Three-index conditions on a few orbitals: diphosphorus (P₂) at 3.8 Å, (6e, 6o)

The bond is stretched from 1.89 to 3.8 Å. H is the Coulomb Hamiltonian of 6 electrons in the 6 natural orbitals of a ¹Ag CASSCF/cc-pVDZ solution, with 12 inner orbitals (4 ag, 1 b₂g, 1 b₃g, 4 b₁u, 1 b₂u, 1 b₃u) kept full. This finite model is defined by its integrals in double precision, and its lower bounds say nothing about the continuum.

Orbitals (D2h labels; main atomic weights):
1 (ag): σ; P 3p 100%
2 (b₂u), 3 (b₃u): π; P 3p 100%
4 (b₂g), 5 (b₃g): π*; P 3p 100%
6 (b₁u): σ*; P 3p 100%

The determinant Φ with occupations |222000⟩ lies at −680.9978 hartree. E is H's lowest singlet eigenvalue, in millihartree (mEh) from there, and −E will be called the correlation energy. On which orbitals must T1 and T2′ be imposed to mend the DQG lower bound?

Energy bounds are rounded outwards (lower ones down, upper ones up). The gaps and percentages that follow come from the printed numbers.

⟨H⟩ is linear in the one- and two-electron density matrices (the moments), so its minimum under conditions that every state obeys is a lower bound, here certified in interval arithmetic. The minimizing moments are called the optimum. With annihilators a, occupations n = a†a and their total N, ⟨B†B⟩ ≥ 0 for any linear combination B of monomials aa (D), a†a† (Q) or a†a (G). For aaa (T1) or a†aa (T2), the three-electron terms cancel in ⟨B†B + BB†⟩ ≥ 0. T2′ is ⟨B†B + CC†⟩ ≥ 0, where C is of type a†aa and B adds single annihilators to it. The moments are spin-invariant, and obey the sum rules ⟨X(N − 6)⟩ = ⟨XS_z⟩ = 0 for X = 1 or a†a.

Full CI (32 ¹Ag functions) gives a state Ψ with the leading weights |211110⟩ 0.117, |222000⟩ 0.105, |220200⟩ 0.089, |202020⟩ 0.089, |121101⟩ 0.080, |112011⟩ 0.080 and occupations 1.247, 1.051, 1.051, 0.949, 0.949, 0.753. With such a weight, Φ may lie well above the Hartree–Fock determinant, which would make relative gaps look smaller. Ψ proves E ≤ −421.9808 and is numerically exact, so a lower bound's gap to that is its own slack. DQG gives E ≥ −423.832 in 0.04 s, a gap of 1.8512 mEh, or 0.44% of the correlation energy.

Restricted to k orbitals, T1 and T2′ are matrices with one row for each operator, or k(2k² − k + 1) spin-adapted rows. The DQG optimum, with (uncertified) occupations 1.306, 1.062, 1.062, 0.938, 0.938, 0.694, violates them by over 10⁻⁵ on 5 of the 15 pairs, 20 of the 20 triples and 15 of the 15 quadruples of orbitals. An eigenvalue is the least value of a condition's mean square over B with coefficients of norm 1. Each line below adds the conditions on one of the most violated sets to DQG, or on all sets of a size at once, as separate matrices.
orbitals | rows | lowest eigenvalue | E ≥ | DQG gap closed
{4,6} | 14 | −0.0018 | −423.832 | 0%
{5,6} | 14 | −0.0018 | −423.832 | 0%
{2,4,5} | 48 | −0.067 | −423.804 | 1.5%
{3,4,5} | 48 | −0.067 | −423.804 | 1.5%
{2,3,4} | 48 | −0.064 | −423.804 | 1.5%
{1,2,5,6} | 116 | −0.10 | −422.744 | 59%
{1,3,4,6} | 116 | −0.10 | −422.744 | 59%
{2,3,4,5} | 116 | −0.086 | −423.801 | 1.7%
{1,2,4,5} | 116 | −0.068 | −423.752 | 4.3%
all pairs | 210 | – | −423.829 | 0.2%
all triples | 960 | – | −423.696 | 7.3%
all quadruples | 1740 | – | −422.0509 | 96%

Now grow the best of those quadruples, 1 [σ], 3 [π], 4 [π*] and 6 [σ*], by adding each time the orbital that exposes the lowest eigenvalue. The DQG optimum violates T1 on the set. Take B₁ = a₄↑a₁↓a₁↑ and B₂ = a₆↑a₃↓a₁↑ (braces are anticommutators).
rounded mean of | Ψ | DQG
{B₁†, B₁} = n₁↑n₁↓n₄↑ + (1−n₁↑)(1−n₁↓)(1−n₄↑) = 1 − n₁↑ − n₁↓ − n₄↑ + n₁↑n₁↓ + n₁↑n₄↑ + n₁↓n₄↑ | 0.342 | 0.479
{B₂†, B₂} = n₁↑n₃↓n₆↑ + (1−n₁↑)(1−n₃↓)(1−n₆↑) | 0.148 | 0.015
{B₁†, B₂} = [n₁↑ + (1−n₁↑)]a†₁↓a†₄↑a₆↑a₃↓ = a†₁↓a†₄↑a₆↑a₃↓ | 0.210 | 0.165
In the last column the cross term's size exceeds the Cauchy–Schwarz limit √(0.479×0.015) = 0.085. For B = B₁ − 2B₂, ⟨B†B + BB†⟩ = 0.479 + 4×0.015 − 4×0.165 = −0.121, against 0.094 in Ψ.
The DQG optimum violates T2′ on the set. Take B₁ = a†₆↓a₄↑a₁↓ and B₂ = a†₆↓a₆↑a₃↓.
rounded mean of | Ψ | DQG
{B₁†, B₁} = n₁↓n₄↑(1−n₆↓) + (1−n₁↓)(1−n₄↑)n₆↓ = n₆↓ + n₁↓n₄↑ − n₁↓n₆↓ − n₄↑n₆↓ | 0.390 | 0.472
{B₂†, B₂} = n₃↓n₆↑(1−n₆↓) + (1−n₃↓)(1−n₆↑)n₆↓ | 0.196 | 0.008
{B₁†, B₂} = [(1−n₆↓) + n₆↓]a†₁↓a†₄↑a₆↑a₃↓ = a†₁↓a†₄↑a₆↑a₃↓ | 0.210 | 0.165
In the last column the cross term's size exceeds the Cauchy–Schwarz limit √(0.472×0.008) = 0.061. For B = B₁ − 2B₂, ⟨B†B + BB†⟩ = 0.472 + 4×0.008 − 4×0.165 = −0.156, against 0.334 in Ψ. With 116 rows on {1,3,4,6} (0.08 s), E ≥ −422.744: 59% of the DQG gap is closed.

Adding orbital 2 or 5 would expose an eigenvalue of −0.033 or −0.032, so 2 [π] is next. The previous optimum violates T1 on the enlarged set. Take B₁ = a₆↑a₂↑a₁↓ and B₂ = a₆↓a₂↑a₁↑.
rounded mean of | Ψ | optimum
{B₁†, B₁} = n₁↓n₂↑n₆↑ + (1−n₁↓)(1−n₂↑)(1−n₆↑) = 1 − n₁↓ − n₂↑ − n₆↑ + n₁↓n₂↑ + n₁↓n₆↑ + n₂↑n₆↑ | 0.051 | 0.058
{B₂†, B₂} = n₁↑n₂↑n₆↓ + (1−n₁↑)(1−n₂↑)(1−n₆↓) | 0.048 | 0.017
{B₁†, B₂} = [n₂↑ + (1−n₂↑)]a†₁↓a†₆↑a₆↓a₁↑ = a†₁↓a†₆↑a₆↓a₁↑ | 0.049 | 0.037
In the last column the cross term's size exceeds the Cauchy–Schwarz limit √(0.058×0.017) = 0.031. For B = B₁ − 2B₂, ⟨B†B + BB†⟩ = 0.058 + 4×0.017 − 4×0.037 = −0.022, against 0.047 in Ψ.
The previous optimum violates T2′ on the enlarged set. Take B₁ = a†₆↓a₆↑a₃↑, B₂ = a†₁↓a₃↑a₁↑ and B₃ = a†₂↓a₃↑a₂↑.
rounded mean of | Ψ | optimum
{B₁†, B₁} = n₃↑n₆↑(1−n₆↓) + (1−n₃↑)(1−n₆↑)n₆↓ = n₆↓ + n₃↑n₆↑ − n₃↑n₆↓ − n₆↑n₆↓ | 0.100 | 0.052
{B₂†, B₂} = n₁↑(1−n₁↓)n₃↑ + (1−n₁↑)n₁↓(1−n₃↑) | 0.098 | 0.041
{B₃†, B₃} = n₂↑(1−n₂↓)n₃↑ + (1−n₂↑)n₂↓(1−n₃↑) | 0.103 | 0.015
{B₁†, B₂} = −[n₃↑ + (1−n₃↑)]a†₁↓a†₆↑a₆↓a₁↑ = −a†₁↓a†₆↑a₆↓a₁↑ | −0.049 | −0.037
{B₁†, B₃} = −[n₃↑ + (1−n₃↑)]a†₂↓a†₆↑a₆↓a₂↑ = −a†₂↓a†₆↑a₆↓a₂↑ | 0.048 | −0.012
{B₂†, B₃} = [n₃↑ + (1−n₃↑)]a†₁↑a†₂↓a₂↑a₁↓ = a†₁↑a†₂↓a₂↑a₁↓ | −0.051 | −0.029
For B = B₁ + B₂ + B₃, the last column gives ⟨B†B + BB†⟩ = 0.052 + 0.041 + 0.015 − 2×0.037 − 2×0.012 − 2×0.029 = −0.048, against 0.197 in Ψ. With 230 rows on {1,2,3,4,6} (0.1 s), E ≥ −422.569: 68% of the DQG gap is closed.

Orbital 5 [π*] comes last. The previous optimum violates T1 on the enlarged set. Take B₁ = a₄↑a₂↓a₂↑ and B₂ = a₅↑a₃↓a₂↑.
rounded mean of | Ψ | optimum
{B₁†, B₁} = n₂↑n₂↓n₄↑ + (1−n₂↑)(1−n₂↓)(1−n₄↑) = 1 − n₂↑ − n₂↓ − n₄↑ + n₂↑n₂↓ + n₂↑n₄↑ + n₂↓n₄↑ | 0.337 | 0.498
{B₂†, B₂} = n₂↑n₃↓n₅↑ + (1−n₂↑)(1−n₃↓)(1−n₅↑) | 0.165 | 0.000
{B₁†, B₂} = [n₂↑ + (1−n₂↑)]a†₂↓a†₄↑a₅↑a₃↓ = a†₂↓a†₄↑a₅↑a₃↓ | −0.224 | −0.166
In the last column B₂ has a mean square of about zero, which by Cauchy–Schwarz leaves no room for such a cross term. For B = B₁ + 2B₂, ⟨B†B + BB†⟩ = 0.498 + 4×0.000 − 4×0.166 = −0.166, against 0.101 in Ψ.
The previous optimum violates T2′ on the enlarged set. Take B₁ = a†₃↓a₄↑a₂↑ and B₂ = a†₂↓a₅↑a₂↑.
rounded mean of | Ψ | optimum
{B₁†, B₁} = n₂↑(1−n₃↓)n₄↑ + (1−n₂↑)n₃↓(1−n₄↑) = n₃↓ − n₂↑n₃↓ + n₂↑n₄↑ − n₃↓n₄↑ | 0.386 | 0.462
{B₂†, B₂} = n₂↑(1−n₂↓)n₅↑ + (1−n₂↑)n₂↓(1−n₅↑) | 0.215 | 0.001
{B₁†, B₂} = −[n₂↑ + (1−n₂↑)]a†₂↓a†₄↑a₅↑a₃↓ = −a†₂↓a†₄↑a₅↑a₃↓ | 0.224 | 0.166
In the last column the cross term's size exceeds the Cauchy–Schwarz limit √(0.462×0.001) = 0.021. For B = B₁ − 2B₂, ⟨B†B + BB†⟩ = 0.462 + 4×0.001 − 4×0.166 = −0.198, against 0.350 in Ψ. With 402 rows on {1,2,3,4,5,6} (0.2 s), E ≥ −422.0100: 98% of the DQG gap is closed, and 0.0292 mEh (0.0069% of the correlation energy) is left.

Leaving one orbital out loses part of the full gain, from DQG to T1 and T2′ on all orbitals:
orbital | occupation in Ψ | E ≥ | share of the full gain lost
1 [σ] | 1.247 | −423.611 | 88%
2 [π] | 1.051 | −422.570 | 31%
3 [π] | 1.051 | −422.570 | 31%
4 [π*] | 0.949 | −422.569 | 31%
5 [π*] | 0.949 | −422.569 | 31%
6 [σ*] | 0.753 | −423.611 | 88%

So 4 of the 6 orbitals, with 29% of the rows, bring 60% of what all 6 gain.